Raising a lower bound with many small moment matrices: 8 electrons in 7 orbitals of cyclopropylamine

Cyclopropylamine (C₃H₇N, SMILES NC1CC1, with its heavy atoms numbered from the left). Bond lengths in Å: N–C2 1.43; N–H5 1.01; N–H6 1.02. We keep 8 electrons in 7 localized RHF/cc-pVDZ orbitals, and freeze the other 24. Filled in the mean field: 1 = σ(N–C2), 2 = σ(N–H5), 3 = σ(N–H6), 4 = sp(N). Empty: 5 = σ*(N–H6), 6 = σ*(N–H5), 7 = σ*(N–C2).

Let a_p and b_p remove an up and a down electron from orbital p, and E_pq = a_p†a_q + b_p†b_q. Then H = Σ h_pq E_pq + ½ Σ (pq|rs) (E_pq E_rs − δ_qr E_ps) is defined by these rounded integrals, with h_pq = h_qp and (pq|rs) = (qp|rs) = (rs|pq). Any others are set to zero. That can drop small repulsion integrals. With that and the rounding, this H is only a model of the active space. Energies are in millihartree.
h11 = −4467, h22 = −4432, h33 = −4430, h44 = −4218, h55 = −3331, h66 = −3340, h77 = −3299, h12 = −209, h13 = −200, h14 = −101, h15 = 13, h16 = 16, h17 = −712, h23 = −199, h24 = −101, h25 = −5, h26 = −731, h27 = −9, h34 = −102, h35 = −733, h36 = −7, h37 = −19, h45 = 23, h46 = 25, h47 = 8, h56 = 72, h57 = 70, h67 = 81
(11|11) = 764, (11|22) = 476, (11|33) = 476, (11|44) = 526, (11|55) = 453, (11|66) = 455, (11|77) = 685, (22|22) = 765, (22|33) = 479, (22|44) = 528, (22|55) = 457, (22|66) = 678, (22|77) = 458, (33|33) = 765, (33|44) = 528, (33|55) = 675, (33|66) = 460, (33|77) = 458, (44|44) = 706, (44|55) = 504, (44|66) = 506, (44|77) = 507, (55|55) = 659, (55|66) = 440, (55|77) = 439, (66|66) = 663, (66|77) = 440, (77|77) = 675
(12|12) = 23, (13|13) = 23, (14|14) = 38, (15|15) = 20, (16|16) = 20, (17|17) = 168, (23|23) = 23, (24|24) = 38, (25|25) = 21, (26|26) = 168, (27|27) = 21, (34|34) = 38, (35|35) = 167, (36|36) = 21, (37|37) = 21, (45|45) = 30, (46|46) = 30, (47|47) = 29, (56|56) = 20, (57|57) = 20, (67|67) = 20
(11|12) = 26, (11|13) = 24, (11|17) = 43, (11|25) = −19, (11|26) = 117, (11|27) = 32, (11|35) = 118, (11|36) = −19, (11|37) = 33, (11|45) = −23, (11|46) = −24, (11|47) = 31, (11|56) = −32, (22|12) = 29, (22|15) = −20, (22|16) = 28, (22|17) = 116, (22|23) = 27, (22|24) = 15, (22|26) = 48, (22|35) = 119, (22|36) = 30, (22|37) = −17, (22|45) = −22, (22|46) = 30, (22|47) = −21, (22|57) = −32, (33|13) = 30, (33|15) = 28, (33|16) = −21, (33|17) = 116, (33|23) = 27, (33|25) = 30, (33|26) = 119, (33|27) = −18, (33|34) = 16, (33|35) = 49, (33|45) = 30, (33|46) = −23, (33|47) = −21, (33|67) = −34, (44|14) = 39, (44|17) = 132, (44|24) = 37, (44|26) = 136, (44|34) = 36, (44|35) = 136, (44|56) = −27, (44|57) = −27, (44|67) = −29, (55|13) = 17, (55|15) = 19, (55|17) = 114, (55|23) = 16, (55|25) = 21, (55|26) = 116, (55|35) = 18, (55|45) = 23, (55|67) = −26, (66|12) = 17, (66|16) = 19, (66|17) = 115, (66|23) = 16, (66|26) = 18, (66|35) = 117, (66|36) = 22, (66|46) = 23, (66|57) = −25, (77|12) = 16, (77|13) = 15, (77|26) = 117, (77|27) = 24, (77|35) = 117, (77|37) = 25, (77|45) = −15, (77|46) = −16, (77|47) = 25, (77|56) = −26
(12|16) = 17, (12|27) = 18, (12|67) = 16, (13|15) = 18, (13|37) = 18, (13|57) = 16, (14|47) = 25, (15|57) = 18, (16|67) = 18, (17|26) = 56, (17|35) = 56, (23|25) = 18, (23|36) = 18, (23|56) = 16, (24|46) = 25, (25|36) = 15, (25|56) = 18, (26|35) = 58, (27|67) = 17, (34|45) = 25, (36|56) = 18, (37|57) = 17

E₀ is the lowest energy of this finite-basis H for 8 electrons with total spin 0. ⟨H⟩ is linear in the moments γ_pq = ⟨E_pq⟩ and Γ(pq|rs) = ⟨E_pq E_rs⟩ − δ_qr γ_ps, the spin-free one- and two-electron reduced density matrices (RDMs). As H is real, we can take the state to be real, with γ_pq = γ_qp and Γ(pq|rs) = Γ(rs|pq) = Γ(qp|sr). Minimizing ⟨H⟩ over all values of the moments that meet a chosen set of necessary conditions is a semidefinite program, and gives a lower bound (the variational 2-RDM method, or bootstrap).

Our operators are the excitations E_pq, the triplet excitations M_pq = √6 b_p†a_q, the singlet pairs S_pq = b_q a_p + b_p a_q, the triplet pairs T_pq = √6 a_q a_p, the hole pairs S† and T†, and c_p = √2 a_p and c†. The square roots only clear fractions. Averaging a state over all directions of its spin leaves γ and Γ unchanged, so we always do so, for trial states too. Then γ and Γ determine the averages of our operators' products. Normal ordering gives
⟨S_pq†S_rs⟩ = Γ(pr|qs) + Γ(ps|qr)
For holes, add 2δ_pq w_rs + 2δ_rs w_pq − δ_ps w_rq − δ_rq w_ps to each Γ(pq|rs), where w = δ − γ.

The N-representability conditions that we impose are:
- Sum rules, two for the number of electrons and one for the total spin: Σ γ_pp = 8, Σ_r Γ(pq|rr) = 7γ_pq and Σ_r Γ(pr|rq) = −2γ_pq.
- Box bounds: 0 ≤ γ_pp ≤ 2, 0 ≤ Γ(pp|qq) ≤ 4, and any other γ is within ±1 and Γ within ±2.
- ⟨A†A⟩ ≥ 0 for each single operator A above.
- The square O†O has ⟨O†O⟩ ≥ 0 for every real combination O of the operators in a chosen basis, so that their moment matrix ⟨A†B⟩ is positive semidefinite. It has a block for each type of operator, and the constant 1 counts as type E. Complete blocks give the P (S, T), Q (S†, T†) and G (E, M) conditions.

This H is small enough to diagonalize, so we do that first. To make a trial state, we take the main kets of the exact lowest state, and optimize and round their amplitudes. This trial state, which we don't normalize, gives an upper bound. In its kets, pq creates the singlet pair a_p†b_q† + a_q†b_p†, and pp creates a_p†b_p†.
ψ = 100|11 22 33 44⟩ − 9|11 22 44 55⟩ − 8|11 33 44 66⟩ − 8|22 33 44 77⟩ − 3|15 22 33 44⟩ − 3|16 22 33 44⟩ + 2|11 22 33 46⟩ + 2|11 22 33 47⟩ − 2|11 22 33 55⟩ − 2|11 22 33 66⟩ − 2|11 27 33 44⟩ − 2|17 22 35 44⟩ − 2|17 26 33 44⟩ + |11 22 33 45⟩ − |11 22 33 77⟩ − |11 22 36 44⟩ − |11 22 37 44⟩ − |11 22 44 66⟩ − |11 22 44 77⟩ + |11 23 44 56⟩ − |11 25 33 44⟩ − |11 26 35 44⟩ − |11 33 44 55⟩ − |11 33 44 77⟩ + |11 44 55 66⟩ + |22 44 55 77⟩ + |33 44 66 77⟩
Its energy is U ≈ −20469.598, and its correlation energy, counted from its first ket, is 62. The orbitals hold 1.98, 1.98, 1.98, 2.00, 0.02, 0.02 and 0.02 electrons. By the gap we mean U minus the lower bound, and by a gain or loss a rise or fall of the lower bound. We also solve with complete blocks beforehand, and use that bound and E₀ to judge our progress and decide when to stop.

We start with these operators in the basis:
Complete blocks: E, M, S, T
The bound is then −20482.77.

Small matrices are cheaper than large ones, so instead of enlarging that basis we now choose small sets of operators of one type, and require each set's own moment matrix to be positive semidefinite. Sets may overlap. A step can start a new set, extend one, or merge two, and its cost is the number of new entries below the diagonal. At each step we look for moves that would rule out the current minimizer, and shortlist them by cheap estimates that use ψ. We try each candidate by solving again, and keep the one that gains most for its cost. Those that we show or work through are picked afterwards: the best of each sort of move, and a random sample of the others. Choices are made before rounding, and ties or very near ties are broken arbitrarily. Gains, losses and computed bounds follow from the rounded gaps, so a very small gain or loss shows as zero. Moments, matrix entries, weights and other diagnostics are each rounded from unrounded values, so they can disagree in the last digits, or show as zero when small. Numbers are computed in floating point unless they are called proved. Proved bounds are rounded outwards, and the windows between them come from the printed numbers, as do percentages. By the minimizer we mean the optimal moments, taken near their analytic centre if they aren't unique.

The dual solution is a certificate: it writes ⟨H⟩ as the bound plus nonnegative terms, such as weighted squares. A term's slack is its value in ψ, so the slacks add up to the gap and show where the bound, or ψ, falls short. In a tight certificate, an operator's square can therefore have a large weight only if the operator nearly annihilates ψ. A certificate's split into squares isn't unique, so squares that we quote in different places can come from different splits.

Step 1. The gap is 13.17. We try 17 candidates, and show 5.
Terms with most slack, taking at most one from each block: the square of S66 + 0.96 S77 + 0.94 S55 + 0.14 S22 + … with weight 57 has 2.5; the square of E26 + 0.86 E35 − 0.8 E22 + 3.24 + … with weight 120 has 1.3.
The off-diagonal moments that lower the minimizer's energy most, relative to ψ, are Γ(26|26) = −0.19 (−0.16 in ψ; coefficient 168 in ⟨H⟩, counting every term with this moment), Γ(35|35) = −0.195 (−0.177 in ψ; coefficient 167 in ⟨H⟩) and Γ(17|17) = −0.172 (−0.158 in ψ; coefficient 168 in ⟨H⟩).
candidate | a violated O | ⟨O†O⟩ | in ψ | cost | gain
start {S11†, S77†} | S11† + 0.1 S77† | −0.0079 | 0.0018 | 1 | 0.26
start {S22†, S44†, S66†} | S22† + 0.9 S44† + 0.1 S66† | −0.050 | 0.0047 | 3 | 0.64
start {S35†, S44†} | S35† + S44† | −0.0079 | 0.0091 | 1 | 0.02
start {T17†, T26†, T35†} | T35† + 0.9 T26† + 0.5 T17† | −0.017 | 0.0013 | 3 | 0.35
start {T17†, T35†} | T35† + 0.4 T17† | −0.00061 | 0.0032 | 1 | 0.00
We start {S11†, S77†}.

Step 2. The gap is 12.91. We try 18 candidates, and show 5.
candidate | a violated O | ⟨O†O⟩ | in ψ | cost | gain
add S33† to {S11†, S77†} | S11† + 0.5 S33† + 0.1 S77† | −0.010 | 0.0093 | 2 | 0.10
add S44† to {S11†, S77†} | S11† + S44† + 0.1 S77† | −0.044 | 0.0038 | 2 | 0.39
start {S22†, S44†, S66†} | S22† + 0.9 S44† + 0.1 S66† | −0.047 | 0.0047 | 3 | 0.66
start {S33†, S55†} | S33† + 0.1 S55† | −0.0075 | 0.0015 | 1 | 0.13
start {T17†, T26†, T35†} | T35† + 0.9 T26† + 0.5 T17† | −0.017 | 0.0013 | 3 | 0.33
We start {S22†, S44†, S66†}.

Step 3. The gap is 12.25. We try 18 candidates, and show 7.
The minimizer has Γ(44|44) = 1.983 (1.995 in ψ) and Γ(47|47) = −0.08 (−0.02 in ψ; coefficient 29 in ⟨H⟩). For A = S44†, B = S77† and C = S66†,
⟨A†A⟩ = 4 − 4γ44 + 2Γ(44|44) = 0.0082
⟨A†B⟩ = 2Γ(47|47) = −0.152, ⟨B†B⟩ = 4 − 4γ77 + 2Γ(77|77) = 3.94
⟨A†C⟩ = 2Γ(46|46) = −0.131, ⟨B†C⟩ = 2Γ(67|67) = 0.02, ⟨C†C⟩ = 4 − 4γ66 + 2Γ(66|66) = 3.94
So O = A + 0.04B + 0.03C has ⟨O†O⟩ = −0.0019, against 0.0056 in ψ.
candidate | a violated O | ⟨O†O⟩ | in ψ | cost | gain
merge {S11†, S77†} and {S22†, S44†, S66†} | S11† + 0.7 S22† + 0.7 S44† + 0.1 S66† + 0.1 S77† | −0.080 | 0.0059 | 6 | 1.03
add S44† to {S11†, S77†} | S11† + S44† + 0.1 S77† | −0.043 | 0.0038 | 2 | 0.42
add S55† to {S11†, S77†} | S11† + 0.09 S77† + 0.02 S55† | −0.0016 | 0.0022 | 2 | 0.07
add S77† to {S22†, S44†, S66†} | S44† + 0.9 S22† + 0.1 S66† + 0.06 S77† | −0.0092 | 0.011 | 3 | 0.20
start {S17†, S35†, S44†} | S44† + 0.9 S35† + 0.8 S17† | −0.020 | 0.014 | 3 | 0.08
start {S33†, S44†, S55†} | S33† + 0.9 S44† + 0.1 S55† | −0.046 | 0.0050 | 3 | 0.66
start {S33†, S55†} | S33† + 0.1 S55† | −0.0052 | 0.0015 | 1 | 0.07
We start {S33†, S44†, S55†}.

Step 4. The gap is 11.59. We try 18 candidates, and show 5.
Slack in each block or other part of the certificate, leaving out any that rounds to zero: E 6.1, M 2.6, S 2.5, S† 0.4.
The minimizer has Γ(23|23) = −0.005 (0.003 in ψ; coefficient 23 in ⟨H⟩) and Γ(35|35) = −0.192 (−0.177 in ψ; coefficient 167 in ⟨H⟩). For A = S33†, B = S22† and C = S55†,
⟨A†A⟩ = 4 − 4γ33 + 2Γ(33|33) = 0.0388
⟨A†B⟩ = 2Γ(23|23) = −0.009, ⟨B†B⟩ = 4 − 4γ22 + 2Γ(22|22) = 0.038
⟨A†C⟩ = 2Γ(35|35) = −0.383, ⟨B†C⟩ = 2Γ(25|25) = −0.09, ⟨C†C⟩ = 4 − 4γ55 + 2Γ(55|55) = 3.94
So O = A + 0.4B + 0.1C has ⟨O†O⟩ = −0.0067, against 0.0081 in ψ.
candidate | a violated O | ⟨O†O⟩ | in ψ | cost | gain
merge {S11†, S77†} and {S22†, S44†, S66†} | S11† + 0.8 S22† + 0.7 S44† + 0.1 S66† + 0.1 S77† | −0.083 | 0.0044 | 6 | 1.01
merge {S22†, S44†, S66†} and {S33†, S44†, S55†} | S22† + S33† + 0.1 S55† + 0.1 S66† | −0.050 | 0.0025 | 4 | 0.69
add S22† to {S11†, S77†} | S11† + 0.4 S22† + 0.1 S77† | −0.0085 | 0.0054 | 2 | 0.13
add S44† to {S11†, S77†} | S11† + 0.9 S44† + 0.1 S77† | −0.035 | 0.0033 | 2 | 0.38
start {T26†, T35†} | T35† + 0.9 T26† | −0.0091 | 0.0035 | 1 | 0.12
We add S44† to {S11†, S77†}.

Step 5. The gap is 11.21. We try 18 candidates, and show 6.
The minimizer has Γ(23|23) = −0.005 (0.003 in ψ; coefficient 23 in ⟨H⟩) and Γ(35|35) = −0.191 (−0.177 in ψ; coefficient 167 in ⟨H⟩). For A = S33†, B = S22† and C = S55†,
⟨A†A⟩ = 4 − 4γ33 + 2Γ(33|33) = 0.0387
⟨A†B⟩ = 2Γ(23|23) = −0.009, ⟨B†B⟩ = 4 − 4γ22 + 2Γ(22|22) = 0.038
⟨A†C⟩ = 2Γ(35|35) = −0.383, ⟨B†C⟩ = 2Γ(25|25) = −0.09, ⟨C†C⟩ = 4 − 4γ55 + 2Γ(55|55) = 3.94
So O = A + 0.4B + 0.1C has ⟨O†O⟩ = −0.0068, against 0.0081 in ψ.
candidate | a violated O | ⟨O†O⟩ | in ψ | cost | gain
merge {S22†, S44†, S66†} and {S33†, S44†, S55†} | S22† + S33† + 0.1 S55† + 0.1 S66† | −0.051 | 0.0025 | 4 | 0.72
add S17† to {S22†, S44†, S66†} | S17† + S22† + 0.9 S44† + 0.1 S66† | −0.017 | 0.014 | 3 | 0.14
add S55† to {S22†, S44†, S66†} | S22† + 0.9 S44† + 0.13 S66† + 0.05 S55† | −0.010 | 0.0079 | 3 | 0.20
add S66† to {S11†, S44†, S77†} | S11† + 0.7 S44† + 0.1 S77† + 0.05 S66† | −0.0080 | 0.0069 | 3 | 0.23
start {S26†, S35†, S44†} | S26† + S35† + 0.9 S44† | −0.019 | 0.013 | 3 | 0.08
start {T26†, T35†} | T35† + 0.9 T26† | −0.010 | 0.0035 | 1 | 0.17
We merge {S22†, S44†, S66†} and {S33†, S44†, S55†}.

Step 6. The gap is 10.49. We try 18 candidates, and show 7.
The minimizer has Γ(35|35) = −0.190 (−0.177 in ψ; coefficient 167 in ⟨H⟩). For A = S33†, B = S55† and C = S77†,
⟨A†A⟩ = 4 − 4γ33 + 2Γ(33|33) = 0.0373
⟨A†B⟩ = 2Γ(35|35) = −0.3795, ⟨B†B⟩ = 4 − 4γ55 + 2Γ(55|55) = 3.94
⟨A†C⟩ = 2Γ(37|37) = −0.089, ⟨B†C⟩ = 2Γ(57|57) = 0.02, ⟨C†C⟩ = 4 − 4γ77 + 2Γ(77|77) = 3.95
So O = A + 0.1B + 0.02C has ⟨O†O⟩ = −0.0011, against 0.0015 in ψ.
candidate | a violated O | ⟨O†O⟩ | in ψ | cost | gain
merge {S11†, S44†, S77†} and {S22†, S33†, S44†, S55†, S66†} | S11† + 0.7 S22† + 0.7 S33† + 0.1 S55† + 0.1 S66† + 0.1 S77† | −0.085 | 0.010 | 8 | 1.44
add S17† to {S11†, S44†, S77†} | S17† + 0.9 S44† + 0.03 S77† | −0.0032 | 0.014 | 3 | 0.05
add S66† to {S11†, S44†, S77†} | S11† + 0.6 S44† + 0.1 S77† + 0.05 S66† | −0.0077 | 0.0074 | 3 | 0.26
add S77† to {S22†, S33†, S44†, S55†, S66†} | S33† + S44† + 0.13 S55† + 0.05 S77† + 0.04 S66† | −0.010 | 0.0064 | 5 | 0.41
start {S11†, S33†, S55†} | S33† + 0.5 S11† + 0.1 S55† | −0.012 | 0.011 | 3 | 0.11
start {S26†, S35†, S44†} | S26† + S35† + 0.7 S44† | −0.010 | 0.012 | 3 | 0.04
start {T26†, T35†} | T35† + 0.9 T26† | −0.011 | 0.0035 | 1 | 0.24
We start {T26†, T35†}.

Step 7. The gap is 10.25. We try 18 candidates, and show 8.
The minimizer has Γ(26|26) = −0.189 (−0.158 in ψ; coefficient 168 in ⟨H⟩) and γ23 = 0.003 (0.000 in ψ; coefficient −398 in ⟨H⟩). For A = S22†, B = S23† and C = S66†,
⟨A†A⟩ = 4 − 4γ22 + 2Γ(22|22) = 0.0369
⟨A†B⟩ = −2γ23 + 2Γ(22|23) = −0.0040, ⟨B†B⟩ = 2 − γ22 − γ33 + Γ(22|33) + Γ(23|32) = 0.0080
⟨A†C⟩ = 2Γ(26|26) = −0.3787, ⟨B†C⟩ = 2Γ(26|36) = 0.005, ⟨C†C⟩ = 4 − 4γ66 + 2Γ(66|66) = 3.94
So O = A + 0.4B + 0.1C has ⟨O†O⟩ = −0.0010, against 0.0029 in ψ.
candidate | a violated O | ⟨O†O⟩ | in ψ | cost | gain
merge {S11†, S44†, S77†} and {S22†, S33†, S44†, S55†, S66†} | S11† + 0.7 S22† + 0.7 S33† + 0.1 S55† + 0.1 S66† + 0.1 S77† | −0.082 | 0.010 | 8 | 1.47
add S22† to {S11†, S44†, S77†} | S11† + 0.4 S22† + 0.1 S77† | −0.0069 | 0.0054 | 3 | 0.08
add S26† to {S11†, S44†, S77†} | S11† + 0.8 S26† + 0.6 S44† + 0.1 S77† | −0.010 | 0.0061 | 3 | 0.07
add S35† to {S11†, S44†, S77†} | S11† + 0.7 S35† + 0.1 S77† | −0.0040 | 0.0046 | 3 | 0.08
add S23† to {S22†, S33†, S44†, S55†, S66†} | S33† + 0.9 S44† + 0.8 S23† + 0.13 S55† + 0.04 S66† | −0.0074 | 0.0057 | 5 | 0.09
add S77† to {S22†, S33†, S44†, S55†, S66†} | S33† + S44† + 0.13 S55† + 0.06 S77† + 0.04 S66† | −0.012 | 0.0092 | 5 | 0.47
add T67† to {T26†, T35†} | T26† + 0.8 T35† + 0.02 T67† | −0.0017 | 0.0015 | 2 | 0.07
start {S11†, S33†, S55†} | S33† + 0.5 S11† + 0.1 S55† | −0.010 | 0.011 | 3 | 0.08
We merge {S11†, S44†, S77†} and {S22†, S33†, S44†, S55†, S66†}.

Step 8. The gap is 8.78. We try 18 candidates, and show 6.
Terms with most slack: the square of E22 − 0.92 E33 + 0.91 E66 − 0.81 E55 + … with weight 73 has 1.1; the square of S77 + 0.79 S66 + 0.72 S55 + 0.15 S56 + … with weight 43 has 0.5; the square of S11† + 0.73 S44† + 0.6 S22† + 0.49 S33† + … with weight 53 has 0.45.
Off the diagonal, the energy is lowered most by Γ(26|26) = −0.189 (−0.158 in ψ; coefficient 168 in ⟨H⟩), Γ(35|35) = −0.190 (−0.177 in ψ; coefficient 167 in ⟨H⟩) and Γ(17|17) = −0.167 (−0.158 in ψ; coefficient 168 in ⟨H⟩).
The minimizer has Γ(13|15) = −0.0024 (0.0000 in ψ; coefficient 36 in ⟨H⟩) and Γ(17|17) = −0.167 (−0.158 in ψ; coefficient 168 in ⟨H⟩). For A = S11†, B = S35† and C = S77†,
⟨A†A⟩ = 4 − 4γ11 + 2Γ(11|11) = 0.0292
⟨A†B⟩ = 2Γ(13|15) = −0.0047, ⟨B†B⟩ = 2 − γ33 − γ55 + Γ(33|55) + Γ(35|53) = 0.0053
⟨A†C⟩ = 2Γ(17|17) = −0.334, ⟨B†C⟩ = 2Γ(37|57) = −0.001, ⟨C†C⟩ = 4 − 4γ77 + 2Γ(77|77) = 3.94
So O = A + 0.6B + 0.08C has ⟨O†O⟩ = −0.0029, against 0.0023 in ψ.
candidate | a violated O | ⟨O†O⟩ | in ψ | cost | gain
add S13† to {S11†, S22†, S33†, S44†, S55†, S66†, S77†} | S44† + 0.7 S13† − 0.3 S22† + 0.03 S55† + 0.02 S77† | −0.0047 | 0.0020 | 7 | 0.05
add S35† to {S11†, S22†, S33†, S44†, S55†, S66†, S77†} | S11† + 0.6 S35† + 0.08 S77† | −0.0029 | 0.0023 | 7 | 0.08
add T17† to {T26†, T35†} | T17† + T26† + 0.9 T35† | −0.017 | 0.0042 | 2 | 0.29
add T67† to {T26†, T35†} | T26† + 0.7 T35† + 0.02 T67† | −0.0017 | 0.0014 | 2 | 0.07
start {S14†, S24†} | S14† − 0.8 S24† | −0.0012 | 0 | 1 | 0.00
start {T17†, T26†} | T26† + 0.7 T17† | −0.0042 | 0.0049 | 1 | 0.03
We add T17† to {T26†, T35†}.

Step 9. The gap is 8.49. We try 18 candidates, and show 4.
The minimizer has Γ(12|44) = 0.007 (−0.001 in ψ; coefficient 0 in ⟨H⟩) and Γ(22|44) = 3.940 (3.959 in ψ). For A = S14† and B = S24†,
⟨A†A⟩ = 2 − γ11 − γ44 + Γ(11|44) + Γ(14|41) = 0.0012
⟨A†B⟩ = −γ12 + Γ(12|44) + Γ(14|42) = 0.0024, ⟨B†B⟩ = 2 − γ22 − γ44 + Γ(22|44) + Γ(24|42) = 0.0021
So O = A − 0.8B has ⟨O†O⟩ = −0.0013, against 0 in ψ.
candidate | a violated O | ⟨O†O⟩ | in ψ | cost | gain
add S17† to {S11†, S22†, S33†, S44†, S55†, S66†, S77†} | S44† + 0.8 S17† + 0.8 S33† + 0.1 S55† + 0.04 S66† + 0.04 S77† | −0.011 | 0.0095 | 7 | 0.17
add S35† to {S11†, S22†, S33†, S44†, S55†, S66†, S77†} | S11† + 0.7 S35† + 0.1 S77† | −0.0046 | 0.0046 | 7 | 0.11
add T16† to {T17†, T26†, T35†} | T26† + T35† + 0.4 T17† + 0.1 T16† | −0.00055 | 0.0021 | 3 | 0.01
start {S14†, S24†} | S14† − 0.8 S24† | −0.0013 | 0 | 1 | 0.00
We add S17† to {S11†, S22†, S33†, S44†, S55†, S66†, S77†}.

Step 10. The gap is 8.32. We try 18 candidates, and show 5.
Slack by part: E 5.0, M 1.8, S 0.9, S† 0.5, T† 0.1.
The minimizer has Γ(22|44) = 3.941 (3.959 in ψ) and Γ(23|43) = −0.0015 (0.0000 in ψ; coefficient 0 in ⟨H⟩). For A = S33†, B = S24† and C = S55†,
⟨A†A⟩ = 4 − 4γ33 + 2Γ(33|33) = 0.0378
⟨A†B⟩ = 2Γ(23|43) = −0.0031, ⟨B†B⟩ = 2 − γ22 − γ44 + Γ(22|44) + Γ(24|42) = 0.0018
⟨A†C⟩ = 2Γ(35|35) = −0.379, ⟨B†C⟩ = 2Γ(25|45) = −0.003, ⟨C†C⟩ = 4 − 4γ55 + 2Γ(55|55) = 3.94
So O = A + 0.9B + 0.1C has ⟨O†O⟩ = −0.0033, against 0.0015 in ψ.
candidate | a violated O | ⟨O†O⟩ | in ψ | cost | gain
add S23† to {S11†, S17†, S22†, S33†, S44†, S55†, S66†, S77†} | S33† + S44† + 0.7 S23† − 0.5 S11† + 0.12 S55† + 0.03 S66† | −0.0054 | 0.0036 | 8 | 0.06
add S24† to {S11†, S17†, S22†, S33†, S44†, S55†, S66†, S77†} | S33† + 0.9 S24† + 0.1 S55† | −0.0033 | 0.0015 | 8 | 0.02
add S35† to {S11†, S17†, S22†, S33†, S44†, S55†, S66†, S77†} | S11† + 0.7 S35† + 0.08 S77† | −0.0031 | 0.0030 | 8 | 0.10
add T13† to {T17†, T26†, T35†} | T26† + 0.9 T35† + 0.5 T17† − 0.2 T13† | −0.00055 | 0.0013 | 3 | 0.01
start {S14†, S24†} | S14† − 0.9 S24† | −0.0015 | 0 | 1 | 0.00
We add S35† to {S11†, S17†, S22†, S33†, S44†, S55†, S66†, S77†}.

Step 11. The gap is 8.22. We try 18 candidates, and show 7.
The minimizer has Γ(12|44) = 0.007 (−0.001 in ψ; coefficient 0 in ⟨H⟩) and Γ(22|44) = 3.941 (3.959 in ψ). For A = S14† and B = S24†,
⟨A†A⟩ = 2 − γ11 − γ44 + Γ(11|44) + Γ(14|41) = 0.0012
⟨A†B⟩ = −γ12 + Γ(12|44) + Γ(14|42) = 0.0022, ⟨B†B⟩ = 2 − γ22 − γ44 + Γ(22|44) + Γ(24|42) = 0.0019
So O = A − 0.9B has ⟨O†O⟩ = −0.0012, against 0 in ψ.
candidate | a violated O | ⟨O†O⟩ | in ψ | cost | gain
add S12† to {S11†, S17†, S22†, S33†, S35†, S44†, S55†, S66†, S77†} | S44† + 0.7 S12† + 0.03 S55† + 0.03 S66† + 0.03 S77† | −0.0045 | 0.0030 | 9 | 0.09
add S13† to {S11†, S17†, S22†, S33†, S35†, S44†, S55†, S66†, S77†} | S44† + 0.7 S13† + 0.03 S55† + 0.03 S66† + 0.03 S77† | −0.0042 | 0.0030 | 9 | 0.08
add S34† to {S11†, S17†, S22†, S33†, S35†, S44†, S55†, S66†, S77†} | S22† + 0.9 S34† + 0.1 S66† | −0.0023 | 0.0026 | 9 | 0.01
add S67† to {S11†, S17†, S22†, S33†, S35†, S44†, S55†, S66†, S77†} | S44† + 0.2 S17† + 0.033 S55† + 0.03 S66† + 0.03 S77† − 0.01 S67† | −0.00011 | 0.0032 | 9 | 0.02
add T13† to {T17†, T26†, T35†} | T26† + 0.9 T35† + 0.5 T17† − 0.2 T13† | −0.00055 | 0.0013 | 3 | 0.01
add T25† to {T17†, T26†, T35†} | T35† + 0.8 T26† + 0.4 T17† + 0.1 T25† | −0.00034 | 0.0016 | 3 | 0.01
start {S14†, S24†} | S14† − 0.9 S24† | −0.0012 | 0 | 1 | 0.00
We add S12† to {S11†, S17†, S22†, S33†, S35†, S44†, S55†, S66†, S77†}.

We stop here, because the gap meets our target of 8.16. We did try 20 more candidates, which would have gained up to 0.11, but we leave them out. We end with 2 sets and 48 entries, for which the bound is −20477.73 and the gap is 8.13:
set | loss if removed
S11†, S12†, S17†, S22†, S33†, S35†, S44†, S55†, S66†, S77† | 4.69
T17†, T26†, T35† | 0.62

Completing every block, which gives all of P, Q and G, would leave a gap of 6.74. Adding the T1 and T2 conditions as well, ⟨O†O + OO†⟩ ≥ 0 for every cubic O, would leave 2.561.

The sum-of-squares certificate for the conditions that we chose, rounded to rational numbers and verified in exact arithmetic, proves E₀ ≥ −20477.73. These are some of its main squares:
weight | operator | slack
509 | E17 − 0.12 E77 + 0.12 E26 + 0.3 + … | 0.4
429 | E35 + 0.18 E26 + 0.1 E53 + 0.12 + … | 0.4
412 | E26 + 0.1 E62 − 0.07 E66 − 0.05 E22 + … | 0.4
167 | E11 + 0.89 E77 − 0.29 E22 − 0.9 + … | 0.6
128 | E33 + 0.86 E55 + 0.4 E23 − 1.22 + … | 0.9
37 | M26 + 0.73 M35 + 0.23 M46 − 0.16 M24 + … | 0.2
Since E17 takes an electron from the nearly empty σ*(N–C2), it nearly annihilates ψ, and its square averages to only 0.019 there.
To see why E35 and E53 go together, note that E35|11 22 44 55⟩ = E53|11 22 33 44⟩. These kets have amplitudes −9 and 100 in ψ, so they cancel in E35 + 0.09 E53. Its square averages to 0.0050 in ψ, against 0.021 for E35 alone.
The sum E22 + E66 counts the electrons in σ(N–H5) and σ*(N–H5) together, and that number fluctuates much less than its parts: its variance is 0.0064 in ψ, against 0.033 for E66 alone.

With the trial state, we have proved −20477.73 ≤ E₀ ≤ −20469.59, a window of 8.14, or 13% of ψ's correlation energy. Our earlier diagonalization gave E₀ ≈ −20472.08, so the lower bound is off by 5.65 and the upper by 2.49.